Weighted clusters for the spin-1/2 Heisenberg model on a partly diamond-decorated trellis lattice, J = (1, 1, 1, 1)

Spins 1/2 sit on the infinite trellis lattice with each bond of one kind replaced by a bonded pair of sites, each joined to both its ends. Its 2D cell has six sites (A1, A2, B1 to B4), and B1(−1,0) is B1 shifted by (−1,0) cells. Each cell's 13 bonds form four symmetry classes:
class 1, J₁ = 1: A1–B1, A1–B1(−1,0), A1–B2, A1–B2(−1,0), A2–B3, A2–B3(−1,0), A2–B4, A2–B4(−1,0) (making one-dimensional strands)
class 2, J₂ = 1: B1–B2, B3–B4 (making dimers)
class 3, J₃ = 1: A1–A2, A1–A2(1,0) (original bonds, making chains)
class 4, J₄ = 1: A1–A2(0,1) (original bonds, making dimers)
H = Σ J Sᵢ·Sⱼ counts each bond once, with ħ = 1. Bound the ground-state energy per site, e.

Bounds are rounded outwards (lower ones down, upper ones up). Unless stated otherwise, gaps and percentages come from the printed numbers.

Let c₁, c₂, c₃, c₄ be the means of ⟨S·S⟩ over each class. Then e = (4/3)c₁ + (1/3)c₂ + (1/3)c₃ + (1/6)c₄. Adding angular momenta shows 4c₁ + 2c₃ + c₄ ≥ −9/4 on a seven-arm star (A1, A2, B1, B2, A2(1,0), A2(0,1), B1(−1,0), B2(−1,0)) and 2c₁ + c₂ ≥ −3/4 on a triangle (A1, B1, B2). Multiplying by 1/6 and 1/3 and summing gives e ≥ −0.6250.

Any state bounds e from above. These repeat a unit along the given cell vectors, perhaps with commuting or disjoint gates on top, so that interval arithmetic can evaluate them on the infinite lattice.
optimized unit | repeated by | e ≤
six unentangled spins | (1,0) (0,1) | −0.375 + 10⁻⁶
six spins with 13 commuting gates exp(−iθSᶻSᶻ), one a bond, in local axes | (1,0) (0,1) | −0.4781
one 16-site and one 2-site cluster | (2,−1) (1,1) | −0.4658
one 16-site and one 2-site cluster joined by three 4-site gates | (3,0) (1,−1) | −0.4821

For Anderson's cluster bound, spread one cell's total couplings, 8 for c₁, 2 for c₂, 2 for c₃ and 1 for c₄, over the matching terms in a cluster, to make an operator W. Averaged over its symmetry copies, ⟨W⟩ = 6e in the ground state, so e ≥ λ/6 for its lowest eigenvalue λ. The weights can be tuned, and other terms added with weights that cancel over equivalent places, since neither changes that average. These are six of 50 clusters tried with tuned weights, each the best trade-off of bound and simplicity in its size range, except III, picked as a weaker contrast:
I, a triangle with four of its six neighbours: A1, B1, B2, A2(1,0), A2(0,1), B1(−1,0), B2(−1,0)
II, a triangle with its six neighbours: A1, B1, B2, A1(1,0), A2(1,0), A2(0,1), A2, B1(−1,0), B2(−1,0)
III, a class-4 bond with four of its twelve neighbours and four further sites: A1, A2(0,1), A2, A1(0,1), A2(1,0), A1(−1,1), B3, B4, B1(−1,1), B2(−1,1)
IV, a square with seven of its 14 neighbours: A1, A2, B3, A2(1,0), B2, B2(−1,0), B1, B1(−1,0), A1(1,0), A1(−1,0), A2(0,1)
V, a class-2 bond with its two neighbours and nine further sites: B1, B2, A1, A1(1,0), A2(1,0), A2(0,1), B1(−1,0), B2(−1,0), A2(1,1), B1(1,0), B2(1,0), A2, A1(−1,0)
VI, a class-2 bond with its two neighbours and twelve further sites: B1, B2, A1, A1(1,0), A2(1,0), A2(0,1), A2(1,1), A1(0,1), A2, A2(2,0), B1(1,0), B1(−1,0), B2(1,0), B2(−1,0), A1(−1,0), A1(2,0)

The table has certified lower bounds on e, with the number of free weights in brackets. The gap is from a row's best bound to the best trial state's energy, relative to that energy's magnitude, 0.4821.
cluster | sites | bonds by class | equal weights | tuned weights | added pair terms | added four-site terms | gap | seconds
I | 7 | 4+2+1+1 | −0.5347 | −0.5347 (2) | −0.5347 (3) | −0.5347 (13) | 11% | <0.1
II | 9 | 6+2+3+1 | −0.6120 | −0.5196 (5) | −0.5188 (10) | −0.5188 (64) | 7.6% | 0.7
III | 10 | 8+2+4+1 | −0.7318 | none free | none free | none free | 52% | 0.2
IV | 11 | 10+2+4+1 | −0.6020 | −0.5187 (5) | −0.5184 (13) | not run | 7.5% | 0.5
V | 13 | 10+3+4+2 | −0.5826 | −0.5157 (10) | −0.5079 (29) | not run | 5.4% | 6
VI | 16 | 12+3+8+2 | −0.5697 | −0.5133 (6) | −0.5048 (19) | not run | 4.7% | 22
On VI, tuned weights close 64% of the gap from −0.5697 and added pair terms 9.7%. The 9 sites of II beat the 10 of III by 0.213.

Number the sites of V from 1 to 13. Each row's terms share its weight evenly.
for | terms | equal weight | mean in a ground state of that W | tuned weight
c₁ | 1–3, 2–3 | 1.6 | −0.327 | 3.31
c₁ | 1–4, 2–4 | 1.6 | −0.416 | 0.81
c₁ | 3–7, 3–8 | 1.6 | −0.327 | 3.19
c₁ | 4–10, 4–11 | 1.6 | 0.000 | 0.55
c₁ | 7–13, 8–13 | 1.6 | −0.448 | 0.14
c₂ | 1–2 | 2/3 | 0.250 | 1.09
c₂ | 7–8 | 2/3 | 0.250 | 0.79
c₂ | 10–11 | 2/3 | −0.750 | 0.12
c₃ | 3–5 | 0.5 | −0.279 | 0.93
c₃ | 3–12 | 0.5 | −0.284 | 0.96
c₃ | 4–5 | 0.5 | −0.319 | 0.15
c₃ | 12–13 | 0.5 | −0.330 | −0.04
c₄ | 3–6 | 0.5 | −0.271 | 0.85
c₄ | 4–9 | 0.5 | −0.316 | 0.15
Equal weights let c₁ be −0.448 on 7–13 but 0.000 on the equivalent 4–10. Tuning gives these two terms the weights 0.070 and 0.28, and both means become −0.349 in a mixture of the tuned W's lowest states. For total Sᶻ = 3/2, 5/2, 7/2, 9/2, 11/2, W's lowest levels are −3.0941, −3.0941, −3.0941, −3.0373, −2.0991, and no other sector goes below the least of them. With these rounded weights, interval Cholesky factorization proves W ≥ −3.0942, so e ≥ −0.5157.

That optimum still tells apart operators that the lattice makes equivalent. Added terms equalize the sets (a), (b) and (c) in turn, each the best of up to four tried, using seven of the 19 further free weights.
set | added terms | mean just before its turn | weight
(a) | S·S on 3–4 | 0.208 | −0.344
(a) | S·S on 3–13 | 0.239 | −0.173
(a) | S·S on 5–12 | 0.248 | 0.428
(a) | S·S on 6–9 | 0.244 | 0.089
(b) | S·S on 1–13, 2–13 | −0.233 | −0.244
(b) | S·S on 3–10, 3–11 | −0.191 | 0.481
(b) | S·S on 4–7, 4–8 | −0.230 | −0.237
(c) | S·S on 3–9 | −0.172 | 0.156
(c) | S·S on 4–6 | −0.236 | −0.082
(c) | S·S on 6–13 | −0.291 | −0.074
The 14 earlier weights are now 3.653, 0.342, 3.628, 0.201, 0.176, 1.008, 0.892, 0.1, 0.987, 1.002, 0.013, −0.002, 0.963, 0.037. With this rounding, W ≥ −3.0522, so e ≥ −0.5087, a gain of 0.007. With unrounded weights, the three steps bring 60%, 24% and 16% of the gain. The table's −0.5079 comes from a separate certificate, with all 29 free weights tuned to seven decimals.

The best lower bound is the table's entry for VI with added pair terms, whose certificate isn't printed. So −0.5048 ≤ e ≤ −0.4821, which is 0.1071 to 0.1298 below the unentangled state's −0.375. Diagonalizing 18 sites with periods (2,−1) (1,1) gives an uncertified −0.5076, which the lower bound rules out for the infinite lattice.
uncertified mean | optimum of cluster VI | best trial state | difference × coefficient in e
c₁ | −0.3362 | −0.3410 | −0.0064
c₂ | 0.2197 | 0.2500 | 0.0101
c₃ | −0.2604 | −0.2400 | 0.0068
c₄ | −0.2577 | −0.1847 | 0.0122
The last column adds up to 0.0227, which is cluster VI's gap.

Retuning cluster V, without added terms, at other values of J₃ gives these bounds, beside its uncertified means:
J₃ | e ≥ | c₁ | c₂ | c₃ | c₄
0.25 | −0.4565 | −0.36 | 0.25 | −0.20 | −0.26
0.5 | −0.4741 | −0.36 | 0.25 | −0.23 | −0.26
0.75 | −0.4940 | −0.35 | 0.25 | −0.25 | −0.26
1.25 | −0.5392 | −0.34 | 0.25 | −0.29 | −0.26
1.5 | −0.5640 | −0.34 | 0.25 | −0.31 | −0.26
2 | −0.6173 | −0.33 | 0.25 | −0.33 | −0.25
Used as a trial state at another J₃, the original ground state has energy e + ((1/3)c₃)(J₃ − 1), which can't be below that row's bound. Since e ≤ −0.4821, J₃ = 2 gives c₃ ≥ (−0.6173 + 0.4821)/(1/3) ≥ −0.406 and J₃ = 0.25 gives c₃ ≤ (−0.4565 + 0.4821)/(−0.25) ≤ −0.102.